Weighted cluster bounds for the t–J model on the chain at n = 1/2

Spin-½ electrons move on an infinite one-dimensional lattice, and the operators c are projected so that no site is doubly occupied. The bonds are j–(j+1). Each site has two bonds.

  H = Σ_bonds [−t T_ij + J(S_i·S_j − (1/4) n_i n_j)],

with T_ij = Σ_σ (c†_iσ c_jσ + h.c.), n_i = n_i↑ + n_i↓ and S_i the spin at i. Here t = 1 and J = 0.4. There are n = 1/2 electrons per site, and e is the ground-state energy per site. How well do clusters of 2 to 10 sites bound e from below?

Bounds are rounded outwards (lower ones down, upper ones up). Unless stated otherwise, gaps and percentages come from the printed numbers.

Single bonds. First write H as a sum of two-site operators h.
  1 per cell: h = −T_12 + 0.4 S_1·S_2 − 0.1 n_1 n_2. With N = 0 to 2 electrons the lowest levels are 0, −1 and −0.4.
A bond holds N = 1 on average, and that level lies on the levels' lower convex hull, so e ≥ −1.

Upper bounds come from trial states. Uncorrelated sites, filled at random, have energy −0.025. A Fermi sea with one fixed spin direction on each site (a net spin of 0.25 per site) gives e ≤ −0.6366. Matrix-product states of bond dimension 16, 40 and 100 give e ≤ −0.6789, −0.6801 and −0.6803. A gap is the distance from a lower bound to −0.6803, relative to the energy −0.025 + 0.6803 = 0.6553 gained over the uncorrelated sites.

Anderson's clusters. Averaging a ground state over the lattice's symmetries keeps its energy and gives equivalent terms equal means. So if a cluster operator h has the same total coefficient, for each type of term, as one cell of H − μ Σ n_i, then e − 0.5μ = ⟨h⟩, which is at least the lowest level λ of h over all sectors of particle number and Sᶻ. Each bound has its own best μ, and a cluster's means refer to a mixture of the lowest states of h with the right density. The table gives the lower bound on e when each total is shared equally, and when the shares are optimized.
row | sites | bonds | largest sector | equal weights | optimized | gap | seconds
(a) | 0 1 2 | 2 | 6 | −0.7607 | −0.7589 | 12% | <0.1
(b) | 0 1 2 3 | 3 | 12 | −0.7895 | −0.7589 | 12% | <0.1
(c) | 0 1 2 3 4 | 4 | 30 | −0.7282 | −0.7141 | 5.2% | 0.1
(d) | 0 1 2 3 4 5 | 5 | 90 | −0.7383 | −0.7106 | 4.6% | 0.2
(e) | 0 1 2 3 4 5 6 | 6 | 210 | −0.7165 | −0.6988 | 2.8% | 0.3
(f) | 0 1 2 3 4 5 6 7 | 7 | 560 | −0.7238 | −0.6988 | 2.8% | 0.8
(g) | 0 1 2 3 4 5 6 7 8 | 8 | 1680 | −0.7086 | −0.6923 | 1.8% | 1
(h) | 0 1 2 3 4 5 6 7 8 9 | 9 | 4200 | −0.7119 | −0.6915 | 1.7% | 6
With equal weights (b), (d), (f) and (h) each lose to some smaller cluster. Optimized, (e) with 7 sites beats every equal-weight row.

Number the sites as listed, from 1. Row (a) has bonds 12 23. Its optimized weights, at μ = −0.4, round to
  h = −(T_12 + T_23)/2 + 0.4(S_1·S_2 + S_2·S_3)/2 − 0.1(n_1 n_2 + n_2 n_3)/2 + 0.2(n_1 + n_3)/2 + 0.2 n_2.
With 0, 1, 2, … electrons the lowest levels are about 0.00, −0.559, −0.559, 0.10. The proved minimum gives e ≥ −0.5589 − 0.4 × 0.5 = −0.7589.

Row (c) has bonds 12 23 34 45. Its optimized weights, at μ = −0.28, round to
  h = −0.34(T_12 + T_45)/2 − 0.66(T_23 + T_34)/2 + 0.21(S_1·S_2 + S_4·S_5)/2 + 0.19(S_2·S_3 + S_3·S_4)/2 − 0.01(n_1 n_2 + n_4 n_5)/2 − 0.09(n_2 n_3 + n_3 n_4)/2 + 0.05(n_1 + n_5)/2 + 0.14(n_2 + n_4)/2 + 0.09 n_3.
The levels are about 0.00, −0.42, −0.575, −0.573, −0.45, −0.01. The proved minimum gives e ≥ −0.5749 − 0.28 × 0.5 = −0.7149. A separate certificate, not shown, has less rounded coefficients, and its own minimum over all particle numbers gives −0.7141.

Row (d) has bonds 12 23 34 45 56. Its optimized weights, at μ = −0.18, round to
  h = −0.17(T_12 + T_56)/2 − 0.5(T_23 + T_45)/2 − 0.33 T_34 + 0.13(S_1·S_2 + S_5·S_6)/2 + 0.17(S_2·S_3 + S_4·S_5)/2 + 0.1 S_3·S_4 − 0.06(n_2 n_3 + n_4 n_5)/2 − 0.04 n_3 n_4 − 0.01(n_1 + n_6)/2 + 0.07(n_2 + n_5)/2 + 0.12(n_3 + n_4)/2.
The levels are about 0.00, −0.41, −0.579, −0.621, −0.620, −0.49, −0.11. The proved minimum gives e ≥ −0.6206 − 0.18 × 0.5 = −0.7106.

Row (g) has bonds 12 23 34 45 56 67 78 89. In its certificate, at μ = −0.28, h is the sum over rows of the coefficient times the average of the operators.
operators | equal share | mean at equal shares (uncertified) | optimized coefficient, rounded
T_ij, total −1:
  T_12, T_89 | 1/4 | 0.81 | −0.08
  T_23, T_78 | 1/4 | 0.55 | −0.2
  T_34, T_67 | 1/4 | 0.67 | −0.32
  T_45, T_56 | 1/4 | 0.61 | −0.4
S_i·S_j, total 0.4:
  S_1·S_2, S_8·S_9 | 1/4 | −0.05 | 0.04
  S_2·S_3, S_7·S_8 | 1/4 | −0.13 | 0.07
  S_3·S_4, S_6·S_7 | 1/4 | −0.08 | 0.12
  S_4·S_5, S_5·S_6 | 1/4 | −0.07 | 0.17
n_i n_j, total −0.1:
  n_1 n_2, n_8 n_9 | 1/4 | 0.08 | −0.01
  n_2 n_3, n_7 n_8 | 1/4 | 0.20 | −0.03
  n_3 n_4, n_6 n_7 | 1/4 | 0.15 | −0.03
  n_4 n_5, n_5 n_6 | 1/4 | 0.17 | −0.03
n_i, total 0.28:
  n_1, n_9 | 2/9 | 0.45 | 0.01
  n_2, n_8 | 2/9 | 0.53 | 0.04
  n_3, n_7 | 2/9 | 0.51 | 0.07
  n_4, n_6 | 2/9 | 0.50 | 0.1
  n_5 | 1/9 | 0.50 | 0.06
The levels are about 0.00, −0.28, −0.44, −0.521, −0.552, −0.553, −0.528, −0.45, −0.29, −0.001. The proved minimum gives e ≥ −0.5526 − 0.28 × 0.5 = −0.6926. A separate certificate with less rounded coefficients gives −0.6923. Equal weights let ⟨T_12⟩ exceed ⟨T_23⟩ by 0.26, and the optimum brings both to about 0.64.

Reweighting (g) gains 0.0163, or 58% of its gap at equal weights. By the unrounded bounds of separate runs, reweighting only T_ij gives 80% of that gain, only n_i n_j gives 38%, only S_i·S_j gives 26% and only n_i gives 6%. Reweighting all but T_ij gives 70%, all but n_i n_j gives over 99%, all but S_i·S_j gives 91% and all but n_i gives 96%.

The gap 0.0120 of (g) splits among the terms of H by the difference of their uncertified means:
term | coefficient per site | mean in the bound | in the best trial state | part of the gap
T_ij | −1 | 0.6448 | 0.6340 | 0.0108
S_i·S_j | 0.4 | −0.0804 | −0.0767 | 0.0015
n_i n_j | −0.1 | 0.1530 | 0.1562 | −0.0003

Result: −0.6915 ≤ e ≤ −0.6803, a gap of 1.7%. The lower bound comes from row (h), by a separate certificate that is not shown. The best mean-field energy found, −0.6366, is too high by 0.0437 to 0.0549.